Ising model on the two-sublattice bcc lattice, with J₁, J₂, J₂′ and J₃

The infinite two-sublattice bcc lattice consists of the integer points (x, y, z) with all three coordinates even (type A) or all odd (type B), with metric R² = x² + y² + z². Each site has a spin σ = ±1, and H = Σ J σᵢσⱼ, counting each pair once, with couplings labelled by symmetry class.

class | R² | example | pairs per site
1 | 3 | (0,0,0) to (1,1,1), A–B | 4
2 | 4 | (0,0,0) to (2,0,0), A–A | 3/2
2′ | 4 | (−1,1,1) to (1,1,1), B–B | 3/2
3 | 8 | (0,0,0) to (2,2,0), A–A | 3

Bound the ground-state energy per site, E₀, for (J₁, J₂, J₂′, J₃) = (−2, 1, 2, 1), (10, −1, 4, 9), (5, −2, 5, 2) and (20, −2, 14, 9).

With spatial averages C = ⟨σᵢσⱼ⟩, the energy per site is E = 4J₁C₁ + (3/2)J₂C₂ + (3/2)J₂′C₂′ + 3J₃C₃. An inequality that holds in every state of a small cluster can be averaged over all the cluster's symmetry images. That makes it a linear constraint on these moments in any configuration, periodic or not. Below, a, b, c, … are the values on a cluster's sites, in order, and brackets give the classes of their pairs. Each step adds a constraint that the last optimum violates, and minimizes E again. The steps were picked from a wider search, with the final certificate known.

For (−2, 1, 2, 1), E = −8C₁ + (3/2)C₂ + 3C₂′ + 3C₃. Term by term, E ≥ −31/2 at the moments (C₁, C₂, C₂′, C₃) = (1, −1, −1, −1).
On the triangle a (0,0,0), b (−1,1,1), c (1,1,1) [ab, ac in class 1; bc in 2′], ⟨(b+c−a)²⟩ = 3 − 4C₁ + 2C₂′ ≥ 1, as the sum is odd, so L₁ = 1 − 2C₁ + C₂′ ≥ 0. It was −2 at the last optimum; now linear programming gives E ≥ −19/2 at (1, −1, 1, −1).
On the equilateral triangle a (2,0,0), b (0,2,0), c (0,0,2) [all pairs in class 3], (a+b+c)² ≥ 1 gives L₂ = 1 + 3C₃ ≥ 0. It was −2; now E ≥ −15/2 at (1, −1, 1, −1/3).
On (0,0,0), (2,2,0), (1,1,1) [ac, bc in 1; ab in 3], (a+b−c)² ≥ 1 gives L₃ = 1 − 2C₁ + C₃ ≥ 0. It was −4/3; now E ≥ −37/6 at (1/3, −1, −1/3, −1/3).
On (0,0,0), (2,0,0), (0,2,0) [ab, ac in 2; bc in 3], (a+b+c)² ≥ 1 gives L₄ = 1 + 2C₂ + C₃ ≥ 0. It was −4/3; now E ≥ −31/6 at (1/3, −1/3, −1/3, −1/3).
On a (1,1,−1), b (0,0,0), c (2,0,0), d (0,2,0), e (1,1,1) [ab, ac, ad, be, ce, de in 1; bc, bd in 2; ae in 2′; cd in 3], ⟨(b+c+d−a−e)²⟩ = 5 − 12C₁ + 4C₂ + 2C₂′ + 2C₃ ≥ 1, so L₅ = 2 − 6C₁ + 2C₂ + C₂′ + C₃ ≥ 0. It was −4/3; now E ≥ −9/2 at (0, −1/3, −1, −1/3).
The certificate is E + 9/2 = (7/4)L₁ + (3/4)L₂ + (3/4)L₅ + (1/2)(1 + C₂′), in which no term is negative. From above, a search of periodic cells suggests σ = −1 only at (0,0,0), (0,2,0), (1,1,1), (1,3,3), with periods (2,0,2), (2,0,−2), (0,4,0) (8-site cell). Per cell 16 of 32, 8 of 12, 12 of 12 and 16 of 24 pairs are antiparallel, which matches the optimum, so E₀ = −9/2.
Relative to the ordering energy (a uniformly random configuration’s energy minus this one’s), 9/2, the gap went 244%, 111%, 67%, 37%, 15%, 0, and dropping one constraint reopens it to 26% (L₁), 33% (L₂) or 15% (L₅). For general couplings the multipliers are (−8J₁ − 9J₂)/4 on L₁, (4J₃ − J₂)/4 on L₂, 3J₂/4 on L₅ and (4J₁ + 3J₂ + 3J₂′)/2 on (1 + C₂′). Varying J₃ alone, the proof holds for J₃ ≥ 1/4. Below 1/4 the structure is beaten by σ = −1 only where x + y + z ≡ 0, 1 mod 4 (4-site cell), with moments (0, −1, −1, 1).

For (10, −1, 4, 9), E = 40C₁ − (3/2)C₂ + 6C₂′ + 27C₃. With L₁ to L₅, E ≥ −113/2 at (−1, 1, −1, −1/3).
On the sites of L₃, (a+b+c)² ≥ 1 gives L₆ = 1 + 2C₁ + C₃ ≥ 0. It was −4/3; now E ≥ −179/6 at (−1/3, 1, −1, −1/3).
On the sites of L₁, (a+b+c)² ≥ 1 gives L₇ = 1 + 2C₁ + C₂′ ≥ 0. It was −2/3; now E ≥ −155/6 at (−1/3, 1, −1/3, −1/3).
On the sites of L₄, (b+c−a)² ≥ 1 gives L₈ = 1 − 2C₂ + C₃ ≥ 0. It was −4/3; now E ≥ −149/6 at (−1/3, 1/3, −1/3, −1/3).
On the centred tetrahedron a (0,0,0), b (2,2,0), c (1,1,1), d (2,0,2), e (0,2,2) [ac, bc, cd, ce in 1; ab, ad, ae, bd, be, de in 3], ⟨(a+b+c+d+e)²⟩ = 5 + 8C₁ + 12C₃ ≥ 1, so L₉ = 1 + 2C₁ + 3C₃ ≥ 0. It was −2/3; now E ≥ −83/4 at (−1/2, 1/2, 0, 0).
On a (2,0,0), b (0,2,0), c (−1,1,1), d (1,1,1), e (0,0,2) [ad, bc, bd, ce, de in 1; cd in 2′; ab, ae, be in 3; ac in a further class 4, with R² = 11], ⟨(a+b+c+d+e)²⟩ = 5 + 10C₁ + 2C₂′ + 6C₃ + 2C₄ ≥ 1, so 2 + 5C₁ + C₂′ + 3C₃ + C₄ ≥ 0. On a (1,1,−1), b (0,−2,0), c (−2,0,0), d (0,0,0), e (1,1,1) [ad, de in 1; bd, cd in 2; ae in 2′; bc in 3; ab, ac, be, ce in 4], ⟨(a−b−c+d+e)²⟩ = 5 + 4C₁ − 4C₂ + 2C₂′ + 2C₃ − 8C₄ ≥ 1, so 2 + 2C₁ − 2C₂ + C₂′ + C₃ − 4C₄ ≥ 0. Adding these two with weights 4 and 1 cancels C₄ and leaves L₁₀ = 10 + 22C₁ − 2C₂ + 5C₂′ + 13C₃ ≥ 0. It was −2; now E ≥ −77/4 at (−1/2, −1/2, 0, 0).
On the sites of L₅, ⟨(a+b+c+d+e)²⟩ = 5 + 12C₁ + 4C₂ + 2C₂′ + 2C₃ ≥ 1, so L₁₁ = 2 + 6C₁ + 2C₂ + C₂′ + C₃ ≥ 0. It was −2; now E ≥ −37/2 at (−1/2, 1/3, 1/3, 0).
The certificate is E + 37/2 = (15/4)L₆ + (11/4)L₉ + (9/8)L₁₀ + (3/8)L₁₁. Take σ = −1 only where 3y + z ≡ 0, 2 mod 8 (8-site cell). Per cell 24 of 32, 4 of 12, 4 of 12 and 12 of 24 pairs are antiparallel, which matches the optimum, so E₀ = −37/2.
Relative to the ordering energy, 37/2, the gap went 205%, 61%, 40%, 34%, 12%, 4.1%, 0, and dropping one constraint reopens it to 5.8% (L₆), 9.9% (L₉), 12% (L₁₀) or 4.1% (L₁₁). The simpler choice of σ = +1 on type A and σ = −1 on type B has moments (−1, 1, 1, 1), so the certificate's nonzero terms are L₉ = 2 and L₁₀ = 4, and it lies (11/4)·2 + (9/8)·4 = 10 above the lower bound.

For (5, −2, 5, 2), E = 20C₁ − 3C₂ + (15/2)C₂′ + 6C₃. With L₁ to L₁₁, E ≥ −65/6 at (−2/3, 2/3, 1/3, 1/3).
On a (0,0,0), b (2,0,0), c (0,2,0), d (−1,−1,1), e (1,1,1) [ad, ae, be, ce in 1; ab, ac in 2; bc in 3; de in a further class 3′, with R² = 8; bd, cd in 4], ⟨(b+c+e−a−d)²⟩ = 5 + 4C₁ − 4C₂ + 2C₃ − 2C₃′ − 4C₄ ≥ 1, so 2 + 2C₁ − 2C₂ + C₃ − C₃′ − 2C₄ ≥ 0. On a (2,0,0), b (0,2,0), c (1,−1,1), d (−1,1,1), e (1,1,1), f (0,0,2) [ac, ae, bd, be, cf, df, ef in 1; ce, de in 2′; ab, af, bf in 3; cd in 3′; ad, bc in 4], ⟨(a+b+c+d+2e+f)²⟩ = 9 + 20C₁ + 8C₂′ + 6C₃ + 2C₃′ + 4C₄ ≥ 1, so 4 + 10C₁ + 4C₂′ + 3C₃ + C₃′ + 2C₄ ≥ 0. Adding these two cancels C₃′ and C₄ and leaves 6 + 12C₁ − 2C₂ + 4C₂′ + 4C₃ ≥ 0, or L₁₂ = 3 + 6C₁ − C₂ + 2C₂′ + 2C₃ ≥ 0. It was −1/3; now E ≥ −21/2 at (0, 1/3, −1, −1/3).
The certificate is E + 21/2 = (17/4)L₇ + (3/4)L₈ + (1/4)L₁₀ + L₁₂. Take σ = −1 only at (0,0,0), (1,1,1), (0,0,2), (1,3,3), with periods (2,0,2), (2,0,−2), (0,4,0) (8-site cell). Per cell 16 of 32, 4 of 12, 12 of 12 and 16 of 24 pairs are antiparallel, which matches the optimum, so E₀ = −21/2.
Relative to the ordering energy, 21/2, the gap went 3.2%, 0, and dropping one constraint reopens it to 8.5% (L₇) or 3.2% (L₁₂). Dropping just L₈ or L₁₀ costs nothing. As C₂′ = −1 + (13/2)L₇ + (3/2)L₈ + (1/2)L₁₀ − 4L₁₂, and C₂′ ≥ −1 always, any configuration within ε of E₀ has −1 ≤ C₂′ ≤ −1 + 2ε.

For (20, −2, 14, 9), E = 80C₁ − 3C₂ + 21C₂′ + 27C₃. With L₁ to L₁₂, E ≥ −110/3 at (−7/12, 1/2, 1/3, 1/6).
On a (0,−2,0), b (−2,0,0), c (0,0,0), d (2,0,0), e (0,2,0), f (−1,−1,1), g (1,−1,1), k (−1,1,1), l (1,1,1), m (0,0,2), add these lines, whose means follow the arrows:
  4lm + 3(gm + km) + 2(af + ag + bf + bk + cl + dg + dl + ek + el + fm) + cg + ck → 32C₁
  −2(ac + bc + cd + ce) → −8C₂
  3(gl + kl) + fg + fk → 8C₂′
  2(ab + ad + am + be + bm + de + dm + em) → 16C₃
Over 2¹⁰ states the least sum is −16, so L₁₃ = 2 + 4C₁ − C₂ + C₂′ + 2C₃ ≥ 0. It was −1/6; now E ≥ −36 at (−3/8, 1/4, −1/4, 0).
On a (1,1,−1), b (0,0,0), c (2,0,0), d (0,2,0), e (2,2,0), f (1,−1,1), g (−1,1,1), k (1,1,1), l (0,0,2), m (2,0,2), o (0,2,2), add:
  8bk + 6(ek + km + ko) + 4(ck + dk + kl) + 3(ab + ac + ad + ae + bf + bg + cf + dg + fl + fm + gl + go) → 74C₁
  2(bc + bd + bl) → 6C₂
  6(ak + fk + gk) → 18C₂′
  3(be + bm + bo + em + eo + mo) + cd + cl + dl → 21C₃
Over 2¹¹ states the least sum is −29, so L₁₄ = 29 + 74C₁ + 6C₂ + 18C₂′ + 21C₃ ≥ 0. It was −7/4; now E ≥ −35 at (−1, 1, 1, 1).
The certificate is E + 35 = 3L₇ + (3/7)L₁₁ + (51/7)L₁₃ + (4/7)L₁₄. Take σ = +1 on type A and σ = −1 on type B. Per cell 8 of 8, 0 of 3, 0 of 3 and 0 of 6 pairs are antiparallel, which matches the optimum, so E₀ = −35.
Relative to the ordering energy, 35, the gap went 4.8%, 2.9%, 0, and dropping one constraint reopens it to 2.1% (L₁₃) or 2.9% (L₁₄). Dropping just L₇ or L₁₁ costs nothing. As C₂ = 1 − 2L₇ − (17/7)L₁₁ − (23/7)L₁₃ + (3/7)L₁₄, and C₂ ≤ 1 always, any configuration within ε of E₀ has 1 − (17/3)ε ≤ C₂ ≤ 1.

The searches whose results were kept took 0.5 s, with candidate clusters and inequalities already listed.